Using the spin of an open shell in a 2-RDM bound: 7 electrons in 6 orbitals of the radical C#C[NH] with its C2–N bond stretched to 1.65 Å

The radical C₂H₂N (SMILES C#C[NH], with its heavy atoms numbered from the left), with its C2–N bond stretched from 1.25 to 1.65 Å. It lies in the xy plane. Bond lengths in Å: C1–C2 1.24. We keep 7 electrons in 6 localized ROHF/6-31G* orbitals of the doublet, and freeze the other 14. Filled in the mean field: 1 = σ(C2–N), 2 = sp(N), 3 = π(C1–C2). Half filled: 4 = pz(N). Empty: 5 = π*(C1–C2), 6 = σ*(C2–N).

H = Σ h_pq E_pq + ½ Σ (pq|rs)(E_pq E_rs − δ_qr E_ps), where E_pq = a_p†a_q + b_p†b_q, and a and b annihilate up and down electrons. Our bounds are for this finite model, defined by these rounded integrals, with h_pq = h_qp, (pq|rs) = (qp|rs) = (rs|pq) and all others zero. Repulsion integrals under 8 were replaced by their mean field. All energies are in millihartree.
h11 = −3460, h22 = −3341, h33 = −2218, h44 = −3088, h55 = −1991, h66 = −2902, h12 = −230, h13 = 30, h15 = −26, h16 = 253, h23 = 84, h25 = 95, h26 = 114, h35 = 353, h56 = 19
(11|11) = 658, (11|22) = 470, (11|33) = 339, (11|44) = 495, (11|55) = 381, (11|66) = 633, (22|22) = 769, (22|33) = 218, (22|44) = 613, (22|55) = 243, (22|66) = 520, (33|33) = 481, (33|44) = 232, (33|55) = 482, (33|66) = 344, (44|44) = 656, (44|55) = 255, (44|66) = 528, (55|55) = 510, (55|66) = 387, (66|66) = 657
(12|12) = 29, (13|13) = 14, (14|14) = 29, (15|15) = 25, (16|16) = 178, (24|24) = 83, (25|25) = 11, (26|26) = 45, (35|35) = 136, (36|36) = 13, (46|46) = 27, (56|56) = 26
(11|12) = 36, (11|16) = −11, (11|23) = −16, (11|25) = −10, (11|26) = −50, (11|35) = −110, (22|12) = 18, (22|13) = −12, (22|15) = 13, (22|16) = −149, (22|25) = −65, (22|26) = 10, (22|35) = −51, (22|56) = 8, (33|16) = 85, (33|25) = 22, (33|26) = −24, (44|12) = 22, (44|16) = −145, (44|23) = −8, (44|25) = −41, (44|35) = −49, (55|16) = 96, (55|25) = 22, (55|26) = −27, (55|35) = −10, (66|12) = 28, (66|15) = 8, (66|16) = −32, (66|23) = −14, (66|25) = −19, (66|26) = −39, (66|35) = −110, (66|56) = 8
(12|16) = −16, (12|26) = −31, (12|56) = 10, (13|15) = −17, (13|36) = 13, (13|56) = −17, (14|24) = 23, (14|46) = −25, (15|36) = −16, (15|56) = 24, (16|25) = 27, (16|35) = −39, (23|35) = 13, (24|46) = −18, (26|35) = 10, (36|56) = −17

How cheaply can we narrow the window on the energy E of the lowest doublet, and how much comes from its spin alone? The variational 2-RDM (two-electron reduced density matrix) lower bound, or bootstrap, is a semidefinite program. Its unknowns are the one- and two-body moments (expectation values), and it minimizes ⟨H⟩ under conditions that the true state meets. The moments that it finds, the minimizer, need not be those of any state. They can be taken real, and averaged over spin rotations and the changes of orbitals' signs that leave H unchanged. For an open shell, averaging over rotations makes the program smaller but the bound weaker. We start with the sum rules ⟨N⟩ = 7, ⟨E_pq N⟩ = 7⟨E_pq⟩ and ⟨S²⟩ = ¾, and with ⟨O†O⟩ ≥ 0 for every O that removes two electrons (the P condition), adds two (Q) or moves one (G). Our plan from the start is to take the state with Sz = S in place of the average over rotations. In the first step we compare that with some cheap conditions, and then we set a target for the gap. At each later step we try further conditions, going on to larger ones, up to a limit, if none gains much. We shortlist them by their results, and from that list keep the cheapest that meets the target, or else the cheapest that gains at least three quarters as much as the best.

For orbital 1, say, α1 = a1†a1, β1 = b1†b1, α1′ = 1 − α1, n1 = E11, m1 = 2 − n1, q1 = n1 − 1, S1 is its spin, and z1, s1 and d1 project on zero, single and double occupation. A configuration lists the number of electrons in each orbital. The upper bound comes from a trial state, here the lowest doublet eigenvector, at −12684.27. Its main configurations, with their weights rounded down, are 222100 94.4%, 220120 2.8%, 022102 1.5%, 121111 0.30%, 122101 0.28%, 112111 0.11%. Numbers are computed in floating point unless they are called proved. Proved bounds are rounded outwards. Unproved energies and gains can be off by 1 in their last digit, as we round them so that they add up. Working uses the printed numbers, an expectation value given without working uses the unrounded moments, and a 0 may be a small number rounded.

Step 1. P, Q and G give −12691.45, which leaves a gap of 7.18. We show a few of the moments, rounded, in units of 10⁻⁴. We mostly pick ones that differ a lot from the trial state's, or that a test below depends on.
moment | meaning | trial state | minimizer
d5 | π*(C1–C2) doubly occupied | 296 | 323
q4 | excess electrons in pz(N) | 0 | 123
s4 | pz(N) singly occupied | 10000 | 9875
m1n5 | holes in σ(C2–N) times electrons in π*(C1–C2) | 76 | 283
m3n5 | holes in π(C1–C2) times electrons in π*(C1–C2) | 1211 | 1300
E61 | an electron from σ(C2–N) to σ*(C2–N) | −48 | −7
E41E64 | electrons from σ(C2–N) to pz(N) and from pz(N) to σ*(C2–N) | 757 | 1329
Against the trial state, the minimizer changes the terms of H that move no electrons by +8.8. Among the others, it saves most on moving an electron from σ(C2–N) to σ*(C2–N) (−3.7), then two electrons from σ(C2–N) and sp(N) to π*(C1–C2) and σ*(C2–N) (−3.6), then a pair from σ(C2–N) to σ*(C2–N) (−2.7).

To find the numbered tests, we scan thousands of simple inequalities and equations at the minimizer, and pick a few that it breaks, favouring short ones with a large estimated gain. For contrast, we sometimes add one that it meets.

(1) An odd number of electrons in σ(C2–N), π(C1–C2) and π*(C1–C2) leaves a net spin. With Y = m1 + m3 − n5 − 1 and T = S1 + S3 − S5, Y + 2Tz is odd, so its square is at least 1, and averaging over rotations gives 3Y² + 4T² ≥ 3.
⟨Y²⟩ = ⟨1 − m1 − m3 + 3 n5 + 2 z1 + 2 z3 + 2 d5 + 2 m1m3 − 2 m1n5 − 2 m3n5⟩ = 10000 − 486 − 662 + 3(671) + 2(214) + 2(321) + 2(323) + 2(201) − 2(283) − 2(1300) = 9817
⟨T²⟩ = ⟨¾ s1 + ¾ s3 + ¾ s5 + 2 S1·S3 − 2 S1·S5 − 2 S3·S5⟩ = ¾(57) + ¾(21) + ¾(25) + 2(−14) − 2(16) − 2(−7) ≈ 31
⟨3Y² + 4T² − 3⟩ = 3(9817) + 4(31) − 30000 = −425, which is impossible. The trial state gives 151. Mixing in 425/576 ≈ 74% of the trial state would repair it, so alone it can close at most that much of the gap.

(2) W = S2·S5 − 2 S1·S5 vanishes unless π*(C1–C2) has an unpaired electron. If only orbital 2 has one too, W ≥ −¾, and if only 1 has, W ≥ −½. If both have, W is −¼ in the quartet and ¼ ± ½√7 in the doublets. So, rounding down, W ≥ −(9/8) s5.
⟨(9/8) s5 + S2·S5 − 2 S1·S5⟩ = (9/8)(25) + (−20) − 2(16) ≈ −23.9, which is impossible. The trial state gives 40. So alone it can close at most 23.9/63.9 ≈ 37% of the gap.

Erdahl's T2 condition is ⟨O†O + OO†⟩ ≥ 0 for any sum O of products of a creator followed by two annihilators. The three-body terms cancel.
(3) This tests the amplitude for moving an electron from σ(C2–N) to σ*(C2–N) with the T2 operators u = a4†a1a6, v = b4†a1b1 and w = b4†a6b6, writing (u,v) for ⟨u†v + vu†⟩.
(u,u) = ⟨α1α4′α6 + α1′α4α6′⟩ = ⟨¼ m1 + ¼ n6 + ¼ m1q4 − ¼ m1n6 − ¼ q4n6 − ⅓ S1·S4 + ⅓ S1·S6 − ⅓ S4·S6⟩ = ¼(486) + ¼(509) + ¼(27) − ¼(935) − ¼(26) − ⅓(22) + ⅓(−15) − ⅓(13) ≈ −1.4, which is already impossible
(v,v) = ⟨α1β1β4′ + α1′β1′β4⟩ = ⟨½ − ½ m1 − ½ q4 + z1 + ½ m1q4⟩ = 5000 − ½(486) − ½(123) + 214 + ½(27) = 4923
(w,w) = ⟨β4′α6β6 + β4α6′β6′⟩ = ⟨½ + ½ q4 − ½ n6 + d6 − ½ q4n6⟩ = 5000 + ½(123) − ½(509) + 244 − ½(26) = 5038
(u,v) = ⟨a6†b4†b1a4⟩ = ⟨⅙ E61 + ⅙ E61q4 + ⅓ E41E64⟩ = ⅙(−7) + ⅙(−6) + ⅓(1329) ≈ 441
(u,w) = ⟨−a4†b6†b4a1⟩ = ⟨−⅙ E61 − ⅙ E61q4 − ⅓ E41E64⟩ = −⅙(−7) − ⅙(−6) − ⅓(1329) ≈ −441
(v,w) = ⟨a6†b6†b1a1⟩ = ⟨½ E61²⟩ = ½(−2682) = −1341
For O = 16u − v + w, (O,O) = 256(−1.4) + 4923 + 5038 − 32(441) + 32(−441) − 2(−1341) ≈ −15939, which is impossible. The trial state gives 5856.

T2′ extends T2 by letting each of its two squares add its own single annihilators, on any of the same orbitals, to O. Braces limit O to some orbitals. Three sets in braces give the orbitals for each of O's three factors. We can ask that a few orbitals have a positive reduced density matrix, with only the electron numbers and spins that the other orbitals can complete. Its higher moments are new unknowns, shared with any other condition on those orbitals.
A condition's cost is its number of Lagrange multipliers: one for an equation or inequality, and r(r + 1)/2 for each spin block with r rows, which makes 2034 for P, Q and G. Its least eigenvalue is that of its matrix at the current minimizer, in the moments' units, with a row for each distinct product of operators. Its gain is the rise in the bound when we add it and solve again. A density matrix has a row for each allowed state. Higher moments are chosen to make the least eigenvalue as large as possible, even where kept conditions share them.
Instead of averaging over rotations, we can take the member |ψ⟩ of the multiplet with Sz = S. Its up and down moments are then separate unknowns, the sum rules say that N↑ − 4, N↓ − 3 and S₊ = Σ a_p†b_p annihilate it, and each block has one change in Sz instead of one spin.
To search for good orbitals for a type of condition, we estimate the gains of many choices, solve with up to three of the most promising, and list the best. Other candidates may just take the orbitals of a numbered test. In all we solve with 12 conditions, and list 8.
condition | cost | least eigenvalue | gain
(1) alone | 1 | – | 0.12
(2) alone | 1 | – | 0.10
T2′ on {1,5} | 81 | −21 | 0.09
density matrix of {1,2,5} | 104 | −2.5 | 0.23
T2 on {1,3,6}†{4}{1,2,3,6} | 378 | −143 | 1.60
T2′ on {1,4,6}†{1,6}{4,6} | 423 | −141 | 1.37
T2 on {1,4,6} | 423 | −142 | 1.39
P, Q and G for Sz = S | 5772 | – | 3.28
Taking Sz = S gains most in this table, but we put a low cap on the others' cost. Adding all of T1 instead, as defined below, would gain 5.05 at a cost of 2695. As planned, we take Sz = S from now on, and the gap falls to 3.90. We set a target of 0.5.

Step 2. The unit is now 10⁻⁵.
moment | meaning | trial state | minimizer
s4 | pz(N) singly occupied | 100000 | 99572
m1n6 | holes in σ(C2–N) times electrons in σ*(C2–N) | 7462 | 8267
α4 − β4 | spin density of pz(N) | 99545 | 98970
α6 − β6 | spin density of σ*(C2–N) | 279 | 454
E61E52 | electrons from σ(C2–N) to σ*(C2–N) and from sp(N) to π*(C1–C2) | −6464 | −9961

T1 is like T2, but for products of three annihilators. The negative eigenvalues of the whole T1 matrix, over spin orbitals, add up to −7619 in those units, with most weight on products of the orbitals 135 (16%), 156 (13%), 356 (11%) and 136 (7%). Those of T2 add up to −40145, led by 6†35 (5%), 1†16 (4%), 3†16 (4%) and 5†35 (4%).

(4) The spin of π*(C1–C2) can't pair fully with sp(N) and σ*(C2–N) at once. They have spin j ≤ 1, and its product with a spin ½ is at least −(j + 1)/2. So S5·(S2 + S6) ≥ −s5.
⟨s5 + S2·S5 + S5·S6⟩ = 383 + (−150) + (−162) = 71, so it holds. The trial state gives 145.

(5) In a doublet, the spins of π*(C1–C2) and σ*(C2–N) are correlated equally along every axis, since 3 S5z S6z − S5·S6 has spin 2, which can't couple ½ to ½.
⟨3 S5z S6z − S5·S6⟩ = ⟨½ α5α6 − ½ β5α6 − ½ α5β6 + a5†b6†b5a6 + ½ β5β6⟩ = ½(515) − ½(643) − ½(556) + 77 + ½(343) = −93.5, which is impossible.

(6) This tests the amplitude for moving a pair from σ(C2–N) to sp(N) with the T1 operators u = a1b1b6, v = a2b2b6 and w = a3b3b6.
(u,u) = ⟨α1β1β6 + α1′β1′β6′⟩ = ⟨β6 + α1′β1′ − α1′β6 − β1′β6⟩ = 2197 + 1888 − 1914 − 2115 = 56
(v,v) = ⟨α2β2β6 + α2′β2′β6′⟩ = ⟨β6 + α2′β2′ − α2′β6 − β2′β6⟩ = 2197 + 175 − 262 − 324 = 1786
(w,w) = ⟨α3β3β6 + α3′β3′β6′⟩ = ⟨β6 + α3′β3′ − α3′β6 − β3′β6⟩ = 2197 + 3120 − 347 − 373 = 4597
(u,v) = ⟨a2†b2†b1a1⟩ = 542
(u,w) = ⟨a3†b3†b1a1⟩ = 403
(v,w) = ⟨a3†b3†b2a2⟩ = 58
For O = 12u − 3v − w, (O,O) = 144(56) + 9(1786) + 4597 − 72(542) − 24(403) + 6(58) = −19613, which is impossible. The trial state gives 6730. So alone it can close at most 19613/26343 ≈ 74% of the gap.

Spin-resolved P, Q and G count only the part of O|ψ⟩ whose spin equals its Sz = M ≥ 0. With O′ = [S₊, O] and O″ = [S₊, O′], its squared norm is ⟨O†O⟩ − ⟨O′†O′⟩/(2M + 2) + ⟨O″†O″⟩/(2(2M + 2)(2M + 3)). The quadrupole sum rules say that all two-body operators of spin 2 have zero expectation in a doublet.
We solve with 14 conditions, and list 10.
condition | cost | least eigenvalue | gain
(6) alone | 1 | – | 0.12
density matrix of {1,5} | 26 | – | 0.03
T1 on {1,3,5} | 92 | −131 | 0.31
quadrupole sum rules | 120 | – | 0.27
T1 on {6}{1,2,3}{1,2,3} | 168 | −142 | 0.18
T2 on {1,2,6}†{3,5}{3,5} | 252 | −347 | 0.68
T2′ on {1,6}†{3}{3,5} | 278 | −319 | 0.41
spin-resolved Q | 786 | −79 | 0.07
spin-resolved P | 786 | −30 | 0.02
spin-resolved G | 3294 | −237 | 0.39
We keep T2 on {1,2,6}†{3,5}{3,5}, and the gap falls to 3.22.

Step 3. The unit is now 10⁻⁴.
moment | meaning | trial state | minimizer
s4 | pz(N) singly occupied | 10000 | 9951
m1m3 | holes in σ(C2–N) times holes in π(C1–C2) | 56 | 166
α4 − β4 | spin density of pz(N) | 9955 | 9884
α5 − β5 | spin density of π*(C1–C2) | −3 | 23
E61E52 | electrons from σ(C2–N) to σ*(C2–N) and from sp(N) to π*(C1–C2) | −646 | −1041

The negative eigenvalues of T1 add up to −625, led by 156 (16%), 356 (10%), 135 (10%) and 166 (6%). Those of T2 add up to −3271, led by 1†16 (4%), 3†16 (4%), 6†16 (4%) and 6†35 (3%).

(7) X = β1′ + α4 − α3′ − β6 takes integer values, so X(X − 1) ≥ 0.
⟨½X(X − 1)⟩ = ⟨α3′ + β6 − β1′α3′ + β1′α4 − β1′β6 − α3′α4 + α3′β6 − α4β6⟩ = 323 + 217 − 48 + 198 − 205 − 320 + 28 − 210 = −17, which is impossible. The trial state gives 4.6. So alone it can close at most 17/21.6 ≈ 79% of the gap.

We solve with 21 conditions, and list 12. From a long list like this one we also drop some at random, but never the best of all.
condition | cost | least eigenvalue | gain
(7) alone | 1 | – | 0.03
T2′ on {3}†{1}{6} | 92 | −4.5 | 0.00
quadrupole sum rules | 120 | – | 0.24
density matrix of {1,3,5} | 218 | – | 0.28
T2 on {3,5}†{6}{1,2,6} | 230 | −17 | 0.08
T2′ on {1,6}†{3}{3,5} | 278 | −0.37 | 0.00
T2 on {1,3,5}†{6}{1,3,6} | 504 | −25 | 0.17
T1 on {1,3,5,6} | 620 | −35 | 0.94
density matrices of {1,2,6}, {1,3,5} and {3,5,6} | 654 | – | 0.69
spin-resolved Q | 786 | −9.1 | 0.09
spin-resolved P | 786 | −2.8 | 0.01
spin-resolved G | 3294 | −29 | 0.38
The last addition has cut the gain of T2′ on {1,6}†{3}{3,5} from 0.41 to 0.00. We keep T1 on {1,3,5,6}, and the gap falls to 2.28.

Step 4.
moment | meaning | trial state | minimizer
q4 | excess electrons in pz(N) | 0 | 43
s4 | pz(N) singly occupied | 10000 | 9953
α3 − β3 | spin density of π(C1–C2) | −1 | 21
α4 − β4 | spin density of pz(N) | 9955 | 9891
E61E52 | electrons from σ(C2–N) to σ*(C2–N) and from sp(N) to π*(C1–C2) | −646 | −943
Against the trial state, the minimizer changes the terms of H that move no electrons by +3.73. Among the others, it saves most on moving two electrons from σ(C2–N) and sp(N) to π*(C1–C2) and σ*(C2–N) (−1.60), then two electrons from σ(C2–N) and π(C1–C2) to π*(C1–C2) and σ*(C2–N) (−0.90), then a pair from sp(N) to σ*(C2–N) (−0.84).

The negative eigenvalues of T1 add up to −387, led by 135 (10%), 166 (7%), 356 (6%) and 126 (6%). Those of T2 add up to −2104, led by 1†16 (4%), 6†16 (4%), 2†16 (3%) and 6†35 (3%).

(8) In a doublet, the spins of σ(C2–N) and σ*(C2–N) are correlated equally along every axis, since 3 S1z S6z − S1·S6 has spin 2, which can't couple ½ to ½.
⟨3 S1z S6z − S1·S6⟩ = ⟨−½ α1′α6 + ½ β1′α6 + ½ α1′β6 + a1†b6†b1a6 − ½ β1′β6⟩ = −½(201) + ½(201) + ½(180) + 5 − ½(200) = −5, which is impossible.

A triangle inequality says that the probabilities of an occupation pattern on three spin orbitals and of its opposite have a nonnegative sum.
We solve with 21 conditions, and list 12.
condition | cost | least eigenvalue | gain
quadrupole sum rules | 120 | – | 0.21
T1 on {1,2,5,6} | 620 | −15 | 0.39
density matrices of {1,2,6}, {1,3,5} and {3,5,6} | 654 | – | 0.39
density matrices of {1,2,4}, {1,2,6} and {2,3,5} | 654 | – | 0.43
spin-resolved P | 786 | −0.70 | 0.01
spin-resolved Q | 786 | −6.4 | 0.06
T2′ on {4}†{2,6}{1,2,5,6} | 786 | −16 | 0.10
density matrices of {1,2,4}, {1,2,6}, {2,3,5} and {2,4,6} | 872 | – | 0.44
all triangle inequalities | 880 | −1.3 | 0.00
T1 on {1,2,3,5,6} | 2660 | −21 | 1.31
spin-resolved G | 3294 | −20 | 0.30
T2′ on {1,2,3,5,6}†{5,6}{1,5,6} | 4530 | −13 | 0.48
We keep T1 on {1,2,3,5,6}, and the gap falls to 0.97.

Step 5.
moment | meaning | trial state | minimizer
d6 | σ*(C2–N) doubly occupied | 181 | 194
s4 | pz(N) singly occupied | 10000 | 9979
α3 − β3 | spin density of π(C1–C2) | −1 | 19
α4 − β4 | spin density of pz(N) | 9955 | 9923
E61E52 | electrons from σ(C2–N) to σ*(C2–N) and from sp(N) to π*(C1–C2) | −646 | −764

The negative eigenvalues of T1 add up to −97, led by 456 (9%), 156 (9%), 135 (8%) and 455 (7%). Those of T2 add up to −791, led by 1†16 (6%), 6†16 (5%), 2†16 (3%) and 1†45 (3%).

(9) This tests the amplitude for moving an electron from σ(C2–N) to σ*(C2–N) with the T2 operators u = a6†b1b6, v = a5†b3b6, w = a5†b2b5 and x = a4†b4b6.
(u,u) = ⟨β1α6′β6 + β1′α6β6′⟩ = ⟨β6 + β1′α6 − β1′β6 − α6β6⟩ = 218 + 200 − 193 − 194 = 31
(v,v) = ⟨β3α5′β6 + β3′α5β6′⟩ = ⟨β6 + β3′α5 − β3′β6 − α5β6⟩ = 218 + 316 − 31 − 37 = 466
(w,w) = ⟨β2α5′β5 + β2′α5β5′⟩ = ⟨β5 + β2′α5 − β2′β5 − α5β5⟩ = 330 + 8 − 19 − 298 = 21
(x,x) = ⟨α4′β4β6 + α4β4′β6′⟩ = ⟨α4 − α4β4 − α4β6 + β4β6⟩ = 9968 − 17 − 210 + 13 = 9754
(u,v) = ⟨−a6†b3†b1a5⟩ = −85
(u,w) = 0
(u,x) = ⟨−a6†b4†b1a4⟩ = −455
(v,w) = ⟨b3†b6†b5b2⟩ = −24
(v,x) = ⟨−a5†b4†b3a4⟩ = 1
(w,x) = 0
For O = 20u + 4v + 3w + x, (O,O) = 400(31) + 16(466) + 9(21) + 9754 + 160(−85) + 120(0) + 40(−455) + 24(−24) + 8(1) + 6(0) = −2569, which is impossible. The trial state gives 1437. So alone it can close at most 2569/4006 ≈ 64% of the gap.

We solve with 17 conditions, and list 12.
condition | cost | least eigenvalue | gain
(9) alone | 1 | – | 0.03
(9) with any coefficients | 10 | −5.9 | 0.04
quadrupole sum rules | 120 | – | 0.08
spin-resolved P | 786 | −0.13 | 0.00
spin-resolved Q | 786 | −2.3 | 0.02
spin-resolved G | 3294 | −9.6 | 0.08
T2′ on {1,2,3,5,6}†{5,6}{1,5,6} | 4530 | −8.2 | 0.19
T2 on {1,3,4,6}†{1,4}{4,5,6} | 4580 | −5.9 | 0.05
all of T1 | 8610 | −12 | 0.11
T2′ on {1,2,3,4,5,6}†{2,4}{4,5,6} | 12702 | −7.8 | 0.05
T2′ on {1,2,4,5,6}†{1,4,6}{1,2,3,6} | 26876 | −15 | 0.44
T2 on {1,2,4,5,6}†{1,2,5,6}{1,2,4,5,6} | 31620 | −13 | 0.23
We keep T2′ on {1,2,4,5,6}†{1,4,6}{1,2,3,6}, and the gap falls to 0.53.

Step 6.
moment | meaning | trial state | minimizer
s4 | pz(N) singly occupied | 10000 | 9992
m3n6 | holes in π(C1–C2) times electrons in σ*(C2–N) | 66 | 88
α3 − β3 | spin density of π(C1–C2) | −1 | 3
α4 − β4 | spin density of pz(N) | 9955 | 9944
E61E52 | electrons from σ(C2–N) to σ*(C2–N) and from sp(N) to π*(C1–C2) | −646 | −709

The negative eigenvalues of T1 add up to −14, led by 445 (14%), 246 (14%), 356 (9%) and 455 (8%). Those of T2 add up to −211, led by 5†35 (5%), 1†16 (4%), 3†25 (4%) and 2†25 (3%).

condition | cost | least eigenvalue | gain
quadrupole sum rules | 120 | – | 0.02
spin-resolved Q | 786 | −0.98 | 0.01
spin-resolved P | 786 | −0.09 | 0.00
all triangle inequalities | 880 | −2.1 | 0.00
spin-resolved G | 3294 | −2.2 | 0.01
T2 on {1,2,5}†{3,5,6}{1,2,3,5} | 8412 | −1.5 | 0.00
all of T1 | 8610 | −2.5 | 0.02
T2′ on {1,2,3,5,6}†{3,5,6}{1,2,3,6} | 26250 | −9.0 | 0.24
T2 on {1,2,4,5,6}†{1,2,5,6}{1,2,4,5,6} | 31620 | −2.1 | 0.03
We keep T2′ on {1,2,3,5,6}†{3,5,6}{1,2,3,6}, and the gap falls to 0.29.

That meets the target. All three spin-resolved conditions and the quadrupole sum rules, in place of our additions, would leave 3.30. Leaving out each addition in turn would lose 0.00, 0.00, 0.06, 0.05 and 0.24. So T2′ on {1,2,4,5,6}†{1,4,6}{1,2,3,6}, the costliest that the target can spare, could now be dropped, which would save 26876 and leave a gap of 0.34. For comparison, P, Q and G for Sz = S would leave 0.86 with all of T1 at a cost of 8610, or 0.04 with all of T2′ at a cost of 109632.

For the conditions that we kept, the Lagrange multipliers write H as a constant plus terms with nonnegative expectation values (a sum-of-squares certificate, too long to print). Rounding them and the trial state, checking in exact arithmetic and rounding the result outwards proves −12684.56 ≤ E ≤ −12684.26.
Evaluating the certificate in the trial state shows where the remaining gap is, rounded so as to add up: 0.02 in Q, 0.08 in G, 0.03 in T1 on {1,2,3,5,6}, 0.07 in T2′ on {1,2,4,5,6}†{1,4,6}{1,2,3,6} and 0.09 in T2′ on {1,2,3,5,6}†{3,5,6}{1,2,3,6}. The other conditions have under 0.01 each.